N-representability conditions along a potential curve: starting from 6 electrons in 5 orbitals of the cyclopentadienide ion with its C5–H10 bond stretched to 1.70 Å

We compare three geometries.
A. The cyclopentadienide ion (C₅H₅⁻, SMILES c1cc[cH-]c1, with its heavy atoms numbered from the left), with its C5–H10 bond stretched from 1.09 to 1.70 Å. Bond lengths in Å: C3–C4, C4–C5, C1–C5 1.39.
B. The cyclopentadienide ion, with its C5–H10 bond stretched from 1.09 to 1.95 Å. Bond lengths in Å: C3–C4, C4–C5, C1–C5 1.39.
C. The cyclopentadienide ion, with its C5–H10 bond stretched from 1.09 to 2.35 Å. Bond lengths in Å: C3–C4, C4–C5, C1–C5 1.39.

We keep 6 electrons in 5 localized RHF/6-31G orbitals, and freeze the other 30. Filled in the mean field: 1 = σ(C5–H10), 2 = π(C1–C5–C4), 3 = π(C3–C4). Empty: 4 = σ*(C5–H10), 5 = π*(C3–C4–C5).

H = Σ h_pq E_pq + ½ Σ (pq|rs)(E_pq E_rs − δ_qr E_ps), where E_pq = a_p†a_q + b_p†b_q, and a and b annihilate up and down electrons. Our bounds are for this finite model, defined by these rounded integrals, with h_pq = h_qp, (pq|rs) = (qp|rs) = (rs|pq) and all others zero. Repulsion integrals under 2 were replaced by their mean field. All energies are in millihartree. H leaves out the nuclear repulsion and the frozen electrons' energy, which change with the geometry, so only the gaps can be compared between geometries. Each integral is given at A/B/C.
h11 = −1750/−1603/−1425, h22 = −1724/−1695/−1657, h33 = −1439/−1433/−1425, h44 = −1522/−1507/−1472, h55 = −1221/−1203/−1179, h14 = −243/−242/−236, h23 = −116/−117/−117, h25 = −97/−84/−68, h35 = 85/81/76
(11|11) = 512/475/439, (11|22) = 316/292/260, (11|33) = 184/175/162, (11|44) = 510/468/410, (11|55) = 237/221/199, (22|22) = 420/423/428, (22|33) = 279/279/279, (22|44) = 373/374/380, (22|55) = 338/338/338, (33|33) = 408/409/410, (33|44) = 208/209/213, (33|55) = 388/389/391, (44|44) = 570/544/520, (44|55) = 278/277/280, (55|55) = 416/416/418
(12|12) = 13/10/7, (14|14) = 157/152/142, (15|15) = 6/5/3, (23|23) = 29/29/28, (24|24) = 15/15/15, (25|25) = 62/62/62, (35|35) = 89/89/91, (45|45) = 8/7/7
(11|14) = −20/−32/−52, (11|23) = 4/4/4, (11|25) = 59/51/41, (11|35) = −27/−25/−21, (22|14) = 98/101/104, (22|23) = 12/12/13, (22|25) = 51/53/55, (22|35) = −39/−39/−39, (33|14) = 40/42/45, (33|23) = 20/20/20, (33|25) = −50/−50/−51, (33|35) = 28/27/26, (44|14) = 36/49/67, (44|23) = 5/6/7, (44|25) = 78/77/77, (44|35) = −31/−31/−31, (55|14) = 66/68/69, (55|23) = 31/30/30, (55|25) = −28/−28/−29, (55|35) = −10/−10/−10
(12|15) = 8/6/4, (12|24) = 13/11/10, (12|45) = 9/8/6, (14|23) = 0/0/2, (14|25) = 31/31/30, (14|35) = −9/−9/−9, (15|24) = 8/7/6, (15|45) = 6/5/4, (23|25) = −20/−19/−19, (23|35) = −36/−36/−37, (24|45) = 10/10/9, (25|35) = 7/7/6

We want one set of conditions that bounds the energy E of the lowest singlet well at all three geometries. Which are needed where? The variational 2-RDM (two-electron reduced density matrix) lower bound, or bootstrap, is a semidefinite program. Its unknowns are the one- and two-body moments (expectation values), and it minimizes ⟨H⟩ under conditions that the true state meets. The moments that it finds, the minimizer, need not be those of any state. They can be taken real, and averaged over spin rotations and the changes of orbitals' signs that leave H unchanged. We start with the sum rules ⟨N⟩ = 6, ⟨E_pq N⟩ = 6⟨E_pq⟩ and ⟨S²⟩ = 0, and with ⟨O†O⟩ ≥ 0 for every O that removes two electrons (the P condition), adds two (Q) or moves one (G). At each step we try further conditions, going on to larger ones, up to a limit, if none gains much. We shortlist them by their results, and from that list keep the cheapest that lowers the largest gap at least two thirds as much as the best.

For orbital 1, say, α1 = a1†a1, β1 = b1†b1, α1′ = 1 − α1, n1 = E11, m1 = 2 − n1, S1 is its spin, and z1, s1 and d1 project on zero, single and double occupation. Numbers are computed in floating point unless they are called proved. Proved bounds are rounded outwards. Unproved energies and gains can be off by 1 in their last digit, as we round them so that they add up. Working uses the printed numbers, an expectation value given without working uses the unrounded moments, and a 0 may be a small number rounded.

The upper bounds come from trial states. Their main configurations are given as the number of electrons in each orbital, with their weights rounded down.
At A, the lowest singlet eigenvector is at −5498.601, with 22200 95.0%, 02220 3.1%, 22002 1.0%, 20202 0.30%, 11211 0.24%, 12210 0.06%.
At B, the lowest singlet eigenvector is at −5296.961, with 22200 93.9%, 02220 4.0%, 22002 1.0%, 20202 0.30%, 11211 0.29%, 12210 0.21%.
At C, the lowest singlet eigenvector is at −5052.347, with 22200 92.5%, 02220 4.7%, 22002 1.0%, 12210 0.78%, 11211 0.35%, 20202 0.30%.

Step 1. P, Q and G leave gaps of 1.407, 1.787 and 2.199.

We look at A. We show a few of the moments, rounded, in units of 10⁻⁴. We mostly pick ones that differ a lot from the trial state's, or that a test below depends on.
moment | meaning | trial state | minimizer
d5 | π*(C3–C4–C5) doubly occupied | 141 | 150
m2m3 | holes in π(C1–C5–C4) times holes in π(C3–C4) | 0 | 43
m2n4 | holes in π(C1–C5–C4) times electrons in σ*(C5–H10) | 42 | 121
n4n5 | electrons in σ*(C5–H10) times electrons in π*(C3–C4–C5) | 48 | 150
S1·S5 | spin correlation of σ(C5–H10) and π*(C3–C4–C5) | 6 | 16
E52² | a pair from π(C1–C5–C4) to π*(C3–C4–C5) | −1124 | −1265
E51E42 | electrons from σ(C5–H10) to π*(C3–C4–C5) and from π(C1–C5–C4) to σ*(C5–H10) | −44 | −163
Against the trial state, the minimizer changes the terms of H that move no electrons by +1.96. Among the others, it saves most on moving two electrons from σ(C5–H10) and π(C1–C5–C4) to σ*(C5–H10) and π*(C3–C4–C5) (−0.88), then a pair from π(C1–C5–C4) to π*(C3–C4–C5) (−0.87), then a pair from σ(C5–H10) to σ*(C5–H10) (−0.55).
With K = n4 + n5 electrons excited, ⟨K(K − 1)⟩/⟨K⟩ would be 1 for double excitations alone. It is 1.03 in the trial state and 1.22 in the minimizer, whose excitations come in larger bunches.

To find the numbered tests, we scan thousands of simple inequalities at the minimizer, and pick a few that it breaks, favouring short ones with a large estimated gain.

(1) The spin of σ(C5–H10) can couple to π*(C3–C4–C5) only while that holds one electron, and S1·S5 is −¾ in a singlet and ¼ in a triplet. So S1·S5 ≤ ¼ s5.
⟨¼ s5 − S1·S5⟩ = ¼(27) − 16 = −9.25, which is impossible. The trial state gives 0.9.

We look at B.
moment | meaning | trial state | minimizer
m1n4 | holes in σ(C5–H10) times electrons in σ*(C5–H10) | 1712 | 1778
m2n4 | holes in π(C1–C5–C4) times electrons in σ*(C5–H10) | 56 | 180
n4n5 | electrons in σ*(C5–H10) times electrons in π*(C3–C4–C5) | 61 | 204
S3·S4 | spin correlation of π(C3–C4) and σ*(C5–H10) | 0 | −9
E51E42 | electrons from σ(C5–H10) to π*(C3–C4–C5) and from π(C1–C5–C4) to σ*(C5–H10) | −18 | −177
Against the trial state, the minimizer changes the terms of H that move no electrons by +2.42. Among the others, it saves most on moving two electrons from σ(C5–H10) and π(C1–C5–C4) to σ*(C5–H10) and π*(C3–C4–C5) (−1.14), then a pair from π(C1–C5–C4) to π*(C3–C4–C5) (−0.91), then an electron from π(C1–C5–C4) to π*(C3–C4–C5) (−0.66).
⟨K(K − 1)⟩/⟨K⟩ is 1.22, against 1.03 in the trial state.

(2) An odd number of electrons in σ(C5–H10) and σ*(C5–H10) leaves a net spin. With Y = m1 − n4 + 1 and T = S1 + 2 S3 + S4, Y + 2Tz is odd, so its square is at least 1, and averaging over rotations gives 3Y² + 4T² ≥ 3.
⟨Y²⟩ = ⟨1 + 3 m1 − n4 + 2 z1 + 2 d4 − 2 m1n4⟩ = 10000 + 3(910) − 951 + 2(425) + 2(435) − 2(1778) = 9943
⟨T²⟩ = ⟨¾ s1 + 3 s3 + ¾ s4 + 4 S1·S3 + 2 S1·S4 + 4 S3·S4⟩ = ¾(59) + 3(11) + ¾(80) + 4(−7) + 2(−31) + 4(−9) = 11.25
⟨3Y² + 4T² − 3⟩ = 3(9943) + 4(11.25) − 30000 = −126, which is impossible. The trial state gives 97. Mixing in 126/223 ≈ 57% of the trial state would repair it, so alone it can close at most that much of the gap.

We look at C.
moment | meaning | trial state | minimizer
d5 | π*(C3–C4–C5) doubly occupied | 143 | 159
m2n4 | holes in π(C1–C5–C4) times electrons in σ*(C5–H10) | 76 | 230
n4n5 | electrons in σ*(C5–H10) times electrons in π*(C3–C4–C5) | 80 | 259
S2·S3 | spin correlation of π(C1–C5–C4) and π(C3–C4) | 0 | 11
E52² | a pair from π(C1–C5–C4) to π*(C3–C4–C5) | −1152 | −1351
Against the trial state, the minimizer changes the terms of H that move no electrons by +2.98. Among the others, it saves most on moving a pair from π(C1–C5–C4) to π*(C3–C4–C5) (−1.23), then an electron from π(C1–C5–C4) to π*(C3–C4–C5) (−1.13), then two electrons from σ(C5–H10) and π(C1–C5–C4) to σ*(C5–H10) and π*(C3–C4–C5) (−1.01).
⟨K(K − 1)⟩/⟨K⟩ is 1.21, against 1.00 in the trial state.

(3) The spin of π*(C3–C4–C5) can't pair fully with π(C1–C5–C4) and σ*(C5–H10) at once. They have spin j ≤ 1, and its product with a spin ½ is at least −(j + 1)/2. So S5·(S2 + S4) ≥ −s5.
⟨s5 + S2·S5 + S4·S5⟩ = 52 + (−30) + (−33) = −11, which is impossible. The trial state gives 6. So alone it can close at most 11/17 ≈ 65% of the gap.

(4) W = S3·S4 − 3 S2·S3 vanishes unless π(C3–C4) has an unpaired electron. If only orbital 4 has one too, W ≥ −¾, and if only 2 has, W ≥ −¾. If both have, W is −½ in the quartet and ½ ± ½√13 in the doublets. So, rounding down, W ≥ −(11/8) s3.
⟨(11/8) s3 + S3·S4 − 3 S2·S3⟩ = (11/8)(12) + (−10) − 3(11) = −26.5, which is impossible. The trial state gives 6.2. So alone it can close at most 26.5/32.7 ≈ 81% of the gap.

Erdahl's T1 condition is ⟨O†O + OO†⟩ ≥ 0 for any sum O of products of three annihilators. The three-body terms cancel. T2 is like T1, but for products of a creator followed by two annihilators. Braces limit O to some orbitals. Three sets in braces give the orbitals for each of O's three factors. Doublet or quartet limits O to that spin. We can ask that a few orbitals have a positive reduced density matrix, with only the electron numbers and spins that the other orbitals can complete. Its higher moments are new unknowns, shared with any other condition on those orbitals.
A condition's cost is its number of Lagrange multipliers: one for an equation or inequality, and r(r + 1)/2 for each spin block with r rows, which makes 1000 for P, Q and G. Its gain is the rise in the bound when we add it and solve again.
To search for good orbitals for a type of condition, we estimate the gains of many choices at one geometry, solve with up to three of the most promising, and list the best at that geometry. Other candidates may just take the orbitals of a numbered test. In all we solve with 20 conditions, and list 12.
condition | cost | gain at A | gain at B | gain at C | largest gap
(1) alone | 1 | 0.042 | 0.073 | 0.084 | 2.115
(2) alone | 1 | 0.047 | 0.088 | 0.095 | 2.104
(4) alone | 1 | 0.039 | 0.069 | 0.102 | 2.097
(3) alone | 1 | 0.022 | 0.046 | 0.051 | 2.148
quartet T1 on {1,2,3,4} | 10 | 0.000 | 0.000 | 0.000 | 2.199
density matrix of {1,5} | 15 | 0.042 | 0.073 | 0.084 | 2.115
T1 on {2,3,5} | 37 | 0.289 | 0.409 | 0.538 | 1.661
quartet T2 on {1,2,3} | 45 | 0.163 | 0.245 | 0.314 | 1.885
(4) for every choice of orbitals | 60 | 0.084 | 0.115 | 0.144 | 2.055
density matrix of {1,3,4} | 91 | 0.054 | 0.106 | 0.113 | 2.086
T2 on {1,2,5}†{2}{1,4} | 99 | 0.128 | 0.190 | 0.302 | 1.897
T1 on {2}{1,5}{1,2,3,4} | 106 | 0.090 | 0.162 | 0.209 | 1.990
We keep T1 on {2,3,5}, and the gaps become 1.118, 1.378 and 1.661.

Step 2. The largest gap is at C.
moment | meaning | trial state | minimizer
d5 | π*(C3–C4–C5) doubly occupied | 143 | 158
z1 | σ(C5–H10) empty | 488 | 503
m2n4 | holes in π(C1–C5–C4) times electrons in σ*(C5–H10) | 76 | 215
n4n5 | electrons in σ*(C5–H10) times electrons in π*(C3–C4–C5) | 80 | 204
E52² | a pair from π(C1–C5–C4) to π*(C3–C4–C5) | −1152 | −1326
⟨K(K − 1)⟩/⟨K⟩ is 1.16, against 1.00 in the trial state.

(5) W = S2·S5 − 2 S1·S5 vanishes unless π*(C3–C4–C5) has an unpaired electron. If only orbital 2 has one too, W ≥ −¾, and if only 1 has, W ≥ −½. If both have, W is −¼ in the quartet and ¼ ± ½√7 in the doublets. So, rounding down, W ≥ −(9/8) s5.
⟨(9/8) s5 + S2·S5 − 2 S1·S5⟩ = (9/8)(46) + (−33) − 2(25) ≈ −31, which is impossible. The trial state gives 10.3.

(6) This tests the amplitude for moving an electron from σ(C5–H10) to σ*(C5–H10) with the T2 operators u = b1†a1a4, v = b2†a1a2 and w = b2†a2a4, writing (u,v) for ⟨u†v + vu†⟩.
(u,u) = ⟨α1β1′α4 + α1′β1α4′⟩ = ⟨½ m1 − z1 + ⅔ S1·S4⟩ = ½(1121) − 503 + ⅔(−78) = 5.5
(v,v) = ⟨α1α2β2′ + α1′α2′β2⟩ = ⟨½ m2 − z2 + ⅔ S1·S2⟩ = ½(169) − 53 + ⅔(−32) ≈ 10.2
(w,w) = ⟨α2β2′α4 + α2′β2α4′⟩ = ⟨½ m2 − z2 + ⅔ S2·S4⟩ = ½(169) − 53 + ⅔(15) = 41.5
(u,v) = ⟨−a4†b2†b1a2⟩ = ⟨⅙ E41m2 − ⅓ E42E21⟩ = ⅙(19) − ⅓(−34) = 14.5
(u,w) = ⟨−a1†b2†b1a2⟩ = ⟨⅔ S1·S2⟩ = ⅔(−32) ≈ −21.3
(v,w) = ⟨a4†a1α2′ − a4†a1β2′⟩ = ⟨−⅙ E41m2 + ⅓ E42E21⟩ = −⅙(19) + ⅓(−34) = −14.5
For O = 3u − v + w, (O,O) = 9(5.5) + 10.2 + 41.5 − 6(14.5) + 6(−21.3) − 2(−14.5) ≈ −85, which is impossible. The trial state gives 1.

We solve with 18 conditions, and list 8.
condition | cost | gain at A | gain at B | gain at C | largest gap
quartet T2 on {2,5} | 3 | 0.000 | 0.000 | 0.000 | 1.661
quartet T1 on {1,2,3,4} | 10 | 0.000 | 0.000 | 0.000 | 1.661
quartet T2 on {1,2,4} | 45 | 0.200 | 0.238 | 0.259 | 1.402
density matrix of {1,2,4} | 91 | 0.330 | 0.358 | 0.396 | 1.265
density matrix of {1,2,5} | 91 | 0.218 | 0.283 | 0.350 | 1.311
T2 on {1}†{1,4}{2,3,5} | 99 | 0.074 | 0.125 | 0.233 | 1.428
T1 on {1,2}{1,4}{1,4,5} | 101 | 0.284 | 0.317 | 0.373 | 1.288
T1 on {1,4}{2,4}{1,4,5} | 101 | 0.300 | 0.374 | 0.452 | 1.209
We keep the density matrix of {1,2,4}, and the gaps become 0.788, 1.020 and 1.265.

Step 3. The largest gap is at C.
moment | meaning | trial state | minimizer
d4 | σ*(C5–H10) doubly occupied | 492 | 520
z2 | π(C1–C5–C4) empty | 38 | 51
m2n4 | holes in π(C1–C5–C4) times electrons in σ*(C5–H10) | 76 | 162
n4n5 | electrons in σ*(C5–H10) times electrons in π*(C3–C4–C5) | 80 | 149
E52² | a pair from π(C1–C5–C4) to π*(C3–C4–C5) | −1152 | −1272

(7) This tests the amplitude for moving two electrons from π(C1–C5–C4) and σ*(C5–H10) to σ(C5–H10) and π*(C3–C4–C5) with the T2 operators u = b4†a1a4, v = b2†a2a4 and w = b2†a1a5.
(u,u) = ⟨α1α4β4′ + α1′α4′β4⟩ = ⟨½ n4 − d4 + ⅔ S1·S4⟩ = ½(1148) − 520 + ⅔(−77) ≈ 2.7
(v,v) = ⟨α2β2′α4 + α2′β2α4′⟩ = ⟨½ m2 − z2 + ⅔ S2·S4⟩ = ½(153) − 51 + ⅔(3) = 27.5
(w,w) = ⟨α1β2′α5 + α1′β2α5′⟩ = ⟨½ m1 − ¼ m1m2 − ¼ m1n5 + ¼ m2n5 + ⅓ S1·S2 + ⅓ S1·S5 + ⅓ S2·S5⟩ = ½(1116) − ¼(112) − ¼(116) + ¼(240) + ⅓(−14) + ⅓(7) + ⅓(−30) ≈ 549
(u,v) = ⟨−a2†b4†b2a1⟩ = ⟨⅙ E41m2 − ⅓ E42E21⟩ = ⅙(19) − ⅓(−12) ≈ 7.2
(u,w) = ⟨−a5†b4†b2a4⟩ = ⟨−⅙ E52n4 − ⅓ E42E54⟩ = −⅙(−258) − ⅓(88) ≈ 13.7
(v,w) = ⟨a1†a5†a4a2⟩ = ⟨⅙ E12E54 − ⅙ E52E14⟩ = ⅙(−301) − ⅙(301) ≈ −100
For O = 7u − 5v − w, (O,O) = 49(2.7) + 25(27.5) + 549 − 70(7.2) − 14(13.7) + 10(−100) = −327, which is impossible. The trial state gives 171.

T2′ extends T2 by letting each of its two squares add its own single annihilators, on any of the same orbitals, to O.
We solve with 21 conditions, and list 10.
condition | cost | gain at A | gain at B | gain at C | largest gap
(7) with any coefficients | 6 | 0.058 | 0.063 | 0.047 | 1.218
quartet T1 on {1,2,3,4} | 10 | 0.000 | 0.000 | 0.000 | 1.265
T2 on {2,3,5}†{2}{3} | 27 | 0.022 | 0.014 | 0.009 | 1.256
quartet T2 on {1,2,3} | 45 | 0.040 | 0.047 | 0.037 | 1.228
T2′ on {2,3} | 81 | 0.021 | 0.020 | 0.015 | 1.250
T2 on {2,3,5}†{1,4}{1,4} | 84 | 0.173 | 0.211 | 0.205 | 1.060
T1 on {1,4}{1,4}{2,3,5} | 84 | 0.191 | 0.200 | 0.221 | 1.044
T2 on {1,2,5}†{2}{4,5} | 99 | 0.048 | 0.022 | 0.023 | 1.242
T2 on {2,5}†{1,4}{2,5} | 172 | 0.338 | 0.402 | 0.441 | 0.824
T1 on {1,2,4,5} | 220 | 0.188 | 0.200 | 0.263 | 1.002
We keep T2 on {2,5}†{1,4}{2,5}, and the gaps become 0.450, 0.618 and 0.824.

Step 4. The largest gap is at C.
moment | meaning | trial state | minimizer
z1 | σ(C5–H10) empty | 488 | 498
m2n4 | holes in π(C1–C5–C4) times electrons in σ*(C5–H10) | 76 | 130
n4n5 | electrons in σ*(C5–H10) times electrons in π*(C3–C4–C5) | 80 | 126
E52 | an electron from π(C1–C5–C4) to π*(C3–C4–C5) | −378 | −373
E51E12 | electrons from σ(C5–H10) to π*(C3–C4–C5) and from π(C1–C5–C4) to σ(C5–H10) | −62 | −105

(8) This tests the amplitude for moving an electron from σ(C5–H10) to σ*(C5–H10) with the T2 operators u = b1†a1a2, v = b1†a1a5 and w = b1†a2a4.
(u,u) = ⟨α1β1′α2 + α1′β1α2′⟩ = ⟨½ m1 − z1 + ⅔ S1·S2⟩ = ½(1115) − 498 + ⅔(−17) ≈ 48
(v,v) = ⟨α1β1′α5 + α1′β1α5′⟩ = ⟨½ m1 − z1 + ⅔ S1·S5⟩ = ½(1115) − 498 + ⅔(11) ≈ 67
(w,w) = ⟨β1′α2α4 + β1α2′α4′⟩ = ⟨½ m2 − ¼ m1m2 + ¼ m1n4 − ¼ m2n4 + ⅓ S1·S2 + ⅓ S1·S4 + ⅓ S2·S4⟩ = ½(138) − ¼(95) + ¼(2120) − ¼(130) + ⅓(−17) + ⅓(−78) + ⅓(8) ≈ 514
(u,v) = ⟨−a5†a2α1′ + a5†a2β1′⟩ = ⟨⅙ E52m1 − ⅓ E51E12⟩ = ⅙(−244) − ⅓(−105) ≈ −5.7
(u,w) = ⟨−a4†a1β1′ + a4†a1α2′⟩ = ⟨−½ E41m1 + ⅙ E41m2 + ⅙ E42E21⟩ = −½(−300) + ⅙(20) + ⅙(−7) ≈ 152
(v,w) = ⟨a1†a5†a4a2⟩ = ⟨⅙ E12E54 − ⅙ E52E14⟩ = ⅙(−275) − ⅙(294) ≈ −95
For O = 3u − v − w, (O,O) = 9(48) + 67 + 514 − 6(−5.7) − 6(152) + 2(−95) ≈ −55, which is impossible. The trial state gives 30. So alone it can close at most 55/85 ≈ 65% of the gap.

We solve with 21 conditions, and list 11.
condition | cost | gain at A | gain at B | gain at C | largest gap
(8) alone | 1 | 0.000 | 0.000 | 0.042 | 0.782
T1 on {1,2,3} | 37 | 0.000 | 0.000 | 0.000 | 0.824
T2 on {1}†{1,4}{2,5} | 46 | 0.000 | 0.012 | 0.059 | 0.765
doublet T1 on {2,4}{1,2,5}{1,4,5} | 171 | 0.036 | 0.042 | 0.068 | 0.756
T2 on {1,4}†{1,4}{2,5} | 172 | 0.036 | 0.078 | 0.166 | 0.658
T1 on {1,2,4,5} | 220 | 0.037 | 0.043 | 0.069 | 0.755
T1 on {1,4}{1,4,5}{2,3,4} | 259 | 0.030 | 0.052 | 0.092 | 0.732
doublet T1 on {1,4}{2,3,4}{2,4,5} | 300 | 0.049 | 0.063 | 0.082 | 0.742
quartet T2 on {1,2,4,5} | 300 | 0.122 | 0.165 | 0.249 | 0.575
doublet T1 | 820 | 0.182 | 0.255 | 0.339 | 0.485
all of T1 | 875 | 0.182 | 0.255 | 0.339 | 0.485
We keep quartet T2 on {1,2,4,5}, and the gaps become 0.328, 0.453 and 0.575.

Step 5. The largest gap is at C.
moment | meaning | trial state | minimizer
m3 | holes in π(C3–C4) | 221 | 239
m2m3 | holes in π(C1–C5–C4) times holes in π(C3–C4) | 0 | 21
S3·S4 | spin correlation of π(C3–C4) and σ*(C5–H10) | 0 | −6
E52 | an electron from π(C1–C5–C4) to π*(C3–C4–C5) | −378 | −371
E41² | a pair from σ(C5–H10) to σ*(C5–H10) | −4263 | −4292

We solve with 13 conditions, and list 8.
condition | cost | gain at A | gain at B | gain at C | largest gap
quartet T1 | 55 | 0.000 | 0.000 | 0.000 | 0.575
T1 on {3,5}{4,5}{1,2,3} | 218 | 0.000 | 0.002 | 0.005 | 0.570
T1 on {2,3,4,5} | 220 | 0.000 | 0.000 | 0.001 | 0.574
T1 on {2,3,5}{2,3,5}{1,3,4,5} | 379 | 0.023 | 0.041 | 0.058 | 0.517
doublet T1 | 820 | 0.116 | 0.158 | 0.176 | 0.399
all of T1 | 875 | 0.116 | 0.158 | 0.176 | 0.399
T2 on {1,2,3,4}†{1,2,4}{2,4,5} | 1896 | 0.039 | 0.072 | 0.109 | 0.466
T2′ on {1,2,3,4,5}†{1,2,4,5}{1,2,4,5} | 4560 | 0.270 | 0.378 | 0.483 | 0.092
We keep T2′ on {1,2,3,4,5}†{1,2,4,5}{1,2,4,5}, and the gaps become 0.058, 0.075 and 0.092.

The non-parallelity error, the largest gap less the smallest, has gone from 0.792 to 0.034. For comparison, P, Q and G would leave 0.346, 0.473 and 0.619 with all of T1 at a cost of 875, or 0.013, 0.014 and 0.009 with all of T2′ at a cost of 10455.

For the conditions that we kept, the Lagrange multipliers write H as a constant plus terms with nonnegative expectation values (a sum-of-squares certificate, too long to print). Rounding them and the trial states, checking in exact arithmetic and rounding the result outwards proves −5498.659 ≤ E(A) ≤ −5498.600, −5297.036 ≤ E(B) ≤ −5296.960 and −5052.440 ≤ E(C) ≤ −5052.347.
Evaluating the certificate in the trial state shows where the remaining gap at C is, rounded so as to add up: 0.001 in P, 0.003 in Q, 0.041 in G, 0.002 in T1 on {2,3,5} and 0.045 in T2′ on {1,2,3,4,5}†{1,2,4,5}{1,2,4,5}. The other conditions have under 0.001 each.